Seven quantum particles joined as a network of 9 bonds: bounds from springs

Seven distinguishable particles of mass 1, except that numbers 1, 3 and 4 have mass 10, move in the one-dimensional continuum at zero total momentum. They are bonded along 15, 16, 25, 26, 27, 35, 36, 45, 46, and H = Σpᵢ²/2mᵢ + Σ_bonds v(r), with ħ = 1. Bound the ground-state energy E for v = √r and v = r⁶.

Bounds are rounded outwards (lower ones down, upper ones up), and the constants in their formulas in the safe direction. Percentages come from the printed numbers.

If the kinetic energy is at least Σap², with each p conjugate to its bond, then E is at least the sum of the lowest levels e(a) of ap² + v. The naive split divides each particle's 1/2m equally among its bonds. Any springs kr²/2 on the bonds give a split that wastes nothing: if their ground state has ⟨r²⟩ = (1/2)D on a bond, then a = kD²/2 and p = Σₗ⟨rₗ·r⟩pₗ/⟨r²⟩ (optimized Hall–Post). In the tables D, a and e are rounded down in turn, and sums count each bond of a row. For k = 1 the normal modes' z = ω² solve (5z − 1)²(z − 4)(5z³ − 41z² + 85z − 34) = 0, and are 0.2000, 0.2000, 0.5240, 2.514, 4, 5.162, so Σω = ΣD ≈ 7.48.
bonds | naive a | D | a
15, 16, 35, 36, 45, 46 | 1/40 + 1/8 = 3/20 | 0.6826 | 0.2329
25, 26 | 1/6 + 1/8 = 7/24 | 1.0317 | 0.5322
27 | 1/6 + 1/2 = 2/3 | 1.3164 | 0.8664

For v = √r, scaling gives e(a) ≥ 1.05961 a^(1/5). The best springs obey k ∝ 1/D^(3/4), solved by iteration (0.05 s) and rounded.
bond | naive e | e at k = 1 | tuned k | D | a | e
15 (×6) | 0.7250 | 0.7917 | 1 | 0.6974 | 0.2431 | 0.7985
25 (×2) | 0.8281 | 0.9340 | 0.66 | 1.2210 | 0.4919 | 0.9194
27 | 0.9770 | 1.0296 | 0.47 | 1.8910 | 0.8403 | 1.0233
Summing over bonds gives E ≥ 6.9832 (naive), 7.6478 (k = 1) and 7.6531 (tuned k). Parabolas α + 1.17 kr²/2 that touch v lie above it, so envelope theory gives Σα + (1/2)Σω ≤ 5.4139 + 3.3425 × √1.17, and E ≤ 9.0294. A Gaussian with variances sD has ⟨H⟩ ≤ 0.83563/s + 7.2008 s^(1/4), so E ≤ 7.7203 at s = 0.541. Write it as exp(−ρ²/4s). Any function of this hyperradius ρ sees at most −0.55709∇² + 4.7506 √ρ in 6 dimensions, the operator that reproduces those terms, so E ≤ 7.7008.
Thus 7.6531 ≤ E ≤ 7.7008. Relative to the best upper bound, the three splits fall short by 9.3%, 0.69% and 0.62%, and the envelope misses by 17%. Tuning the springs closes 10% of the gap left at k = 1.

For v = r⁶, scaling gives e(a) ≥ 1.1448 a^(3/4). The best springs obey k ∝ D², solved by iteration (0.06 s) and rounded.
bond | naive e | e at k = 1 | tuned k | D | a | e
15 (×6) | 0.2759 | 0.3838 | 0.5 | 0.9333 | 0.2177 | 0.3648
25 (×2) | 0.4543 | 0.7133 | 0.82 | 1.1986 | 0.5890 | 0.7696
27 | 0.8446 | 1.0280 | 1 | 1.3283 | 0.8821 | 1.0420
Summing over bonds gives E ≥ 3.4086 (naive), 4.7574 (k = 1) and 4.7700 (tuned k). Parabolas α + 1.62 kr²/2 that touch v lie below it, so envelope theory gives Σα + (1/2)Σω ≥ −1.2926 + 3.0471 × √1.62, and E ≥ 2.5857. A Gaussian with variances sD has ⟨H⟩ ≤ 0.76179/s + 160.01 s³, so E ≤ 5.0891 at s = 0.2. Functions of its hyperradius see at most −0.50786∇² + 0.33336 ρ⁶ in 6 dimensions, so E ≤ 4.9471.
Thus 4.7700 ≤ E ≤ 4.9471. Relative to the best upper bound, the three splits fall short by 31%, 3.8% and 3.6%, and the envelope misses by 48%. Tuning the springs closes 7% of the gap left at k = 1.